A biaxial molecular magnet of spin 12 in a field along its medium axis: bounds from sums of squares

A giant spin has the anisotropy D S_z² + E′(S_x² − S_y²), with D = 1 and E′ = 0.2, so that y is its easy axis and z its hard one. The Zeeman field is (25, 0, 0). On the 25 states of S = 12, with [S_x, S_y] = iS_z,
H = 0.2 S_x² − 0.2 S_y² + S_z² − 25 S_x.
Bound the lowest eigenvalue E.

Bounds are rounded outwards (lower ones down, upper ones up). Gaps and percentages come from the printed numbers, unless stated otherwise.

A coherent state along the unit vector n has ⟨S_x²⟩ = 138 n_x² + 6, so ⟨H⟩ = 27.6 n_x² − 27.6 n_y² + 138 n_z² − 300 n_x + 6. At n = (1, 0, 0), E ≤ −266.40. At the unrounded minimum the curvatures of ⟨H⟩/S are 15.80 and 43.40, so harmonic fluctuations would lower its −266.400 by (√43.40 − √15.80)²/4, to −268.107 (uncertified). With m the projection on the unrounded best n, the states m = 11 and 10 lie 29.6 and 58.8 above m = 12, and |⟨12|H|10⟩| ≈ 9.97. Mixing m ≥ 10 gives E ≤ −268.043, m ≥ 8 gives E ≤ −268.163 and m ≥ 4 gives E ≤ −268.171.

Berezin–Lieb. H is an integral over coherent-state projectors, which resolve the identity, of a function found by S_x → 13 n_x and S_x² → 13·13.5 n_x² − 6.5. So E is at least that function's minimum on the sphere. The function is 35.1 n_x² − 35.1 n_y² + 175.5 n_z² − 325 n_x − 6.5. Adding 128.115 (n² − 1) and completing squares, E ≥ −6.5 − 128.115 − 162.5²/163.215 ≥ −296.41.

Real squares. Adding 0.8 times the Casimir S_x² + S_y² + S_z² = 156 gives H + 124.8 = S_x² + 0.6 S_y² + 1.8 S_z² − 25 S_x. Completing each square, E ≥ −124.8 − 12.5² ≥ −281.05. Equality would need the sharp values S_x = 12.5, S_y = 0 and S_z = 0, against ΔS_y ΔS_z ≥ |⟨S_x⟩|/2 = 6.25.

Complex squares are positive too, and bring in the commutators:
A = 1.005 S_x − 11.9775, A†A = 1.010025 S_x² − 24.074775 S_x + 143.46050625,
B = 1.805 S_z − 1.045 iS_y, B†B = 1.092025 S_y² + 3.258025 S_z² − 1.886225 S_x.
With 0.805 times the Casimir,
H + 125.58 = 1.005 S_x² + 0.605 S_y² + 1.805 S_z² − 25 S_x = A†A/1.005 + B†B/1.805 − 11.9775²/1.005.
So E ≥ −125.58 − 11.9775²/1.005 ≥ −268.33.

Diagonalization gives E ≤ −268.17111, which is about 1.77 below the best coherent state's −266.400. Gaps are shares of that 1.77. The ground state's unrounded moments give ⟨A†A/1.005⟩ ≈ 0.14 and ⟨B†B/1.805⟩ ≈ 0.016. The harmonic estimate is too high by 3.6%. The best sums of squares of polynomials of degree d in the spin give these bounds, beside the (uncertified) moments of their dual solutions. Each row has its own certificate, which isn't printed, so d = 1 can beat the rounded squares above.
d | operators | E ≥ | gap | ⟨S_x²⟩ | ⟨S_y²⟩ | ⟨S_z²⟩ | ⟨S_x⟩ | time
1 | 4 | −268.32670 | 8.8% | 142.24 | 10.30 | 3.45 | 11.93 | 20 ms
2 | 9 | −268.17112 | 0.00056% | 142.55 | 9.82 | 3.63 | 11.93 | 50 ms
exact | – | −268.17112 | – | 142.55 | 9.82 | 3.63 | 11.93 | –

For other spins, with the linear terms multiplied by S/12, the energy, that scale and each method's gap are below. The row S = 12 uses the figures above, and the others unrounded ones.
S | E ≤ | scale | Berezin–Lieb | real squares | d = 1 | d = 2
3 | −16.13 | 0.386 | 1884% | 808% | 38% | ≤0.01%
6 | −66.24 | 0.846 | 1685% | 752% | 18% | ≤0.01%
12 | −268.17 | 1.77 | 1595% | 728% | 8.8% | 0.00056%
24 | −1078.82 | 3.62 | 1550% | 715% | 4.3% | ≤0.01%
48 | −4327.33 | 7.33 | 1528% | 709% | 2.2% | ≤0.01%